Stability against breakup of charges (+3, +3, −2, −2) of masses (2, 1, 1, 1)

Four point charges move in continuous three-dimensional space, with H = Σ pᵢ²/2mᵢ + Σᵢ<ⱼ qᵢqⱼ/rᵢⱼ and ħ = 1. Particles 1 to 4 have charges +3, +3, −2, −2 and masses 2, 1, 1, 1. E is the bottom of the spectrum, at zero total momentum, with identical particles symmetric in space. Labels such as 13 name groups of particles. Is there a bound state, and by how much?

All bounds are rounded outwards (lower ones down, upper ones up). Percentages come from the printed numbers and, except the first trial function's, are rounded down.

By the HVZ theorem the continuum starts at the lowest breakup into two fragments. A trial energy proves binding only against lower bounds on those. A fragment with no attraction counts as 0, and a pair with attraction −g/r and ν = 1/mᵢ + 1/mⱼ has −g²/(2ν). Triples are bounded below by a verified local energy (Barta) or by their pairs. Upper bounds come from Gaussians or from their own breakups. Rounded outwards:
13, 14: g = 6, ν = 1.5, energy −12
23, 24: g = 6, ν = 2, energy −9
123, 124: [−12.0247, −12.0000], not shown to be below its pair 13
134: [−15.5754, −15.5336], at least 29% below its pair 13
234: [−11.7818, −11.7576], at least 30% below its pair 23

The breakups, up to symmetry, are:
fragments | their charges | energy
13 + 24 | +1, +1 | −21
134 + 2 | −1, +3 | [−15.5754, −15.5336]
123 + 4 | +4, −2 | [−12.0247, −12.0000]
234 + 1 | −1, +3 | [−11.7818, −11.7576]
12 + 34 | +6, −4 | 0
The lowest is 13 + 24.

A first trial function is exp(−Σ aᵢⱼrᵢⱼ²), with a₁₃ = a₁₄ = 2.6, a₂₃ = a₂₄ = 0.45 and the rest zero. Its kinetic energy is (3/2)Σaν ≈ (3/2)(2 × 2.6 × 1.5 + 2 × 0.45 × 2) ≈ 14.40. Each ⟨1/r⟩ is √(8/(πΩ)), where Ω is the pair's resistance in a network of conductances aᵢⱼ: Ω₁₂ = 1.303, Ω₁₃ = Ω₁₄ = 0.3562, Ω₂₃ = Ω₂₄ = 1.275, Ω₃₄ = 0.6557. The potential energy is 9 × 1.398 − 12 × 2.674 − 12 × 1.413 + 4 × 1.971 ≈ −28.58. The total, about −14.18, is 32% short of −21.0000.

Sums of such Gaussians, symmetrized and with every aᵢⱼ locally optimized as a random search adds terms, under a growing cap on their widths, give in ball arithmetic the upper bounds U. Margins are relative, and rounded down.
Gaussians | U | margin below −21.0000 | seconds
1 | −17.55 | −16.5% | 0.08
3 | −20.10 | −4.29% | 0.2
8 | −20.76 | −1.15% | 0.7
20 | −20.8850 | −0.548% | 1.7
60 | −20.9365 | −0.303% | 3.7
200 | −20.9792 | −0.0991% | 15

The best U stays 0.021 above the fragments' upper bound, with ⟨r₃₄⟩ = 56 in the last trial state. So no binding is found, though these bounds don't exclude it. A separate splitting of H into triples gives E ≥ −23.072, so the binding energy is at most 2.08.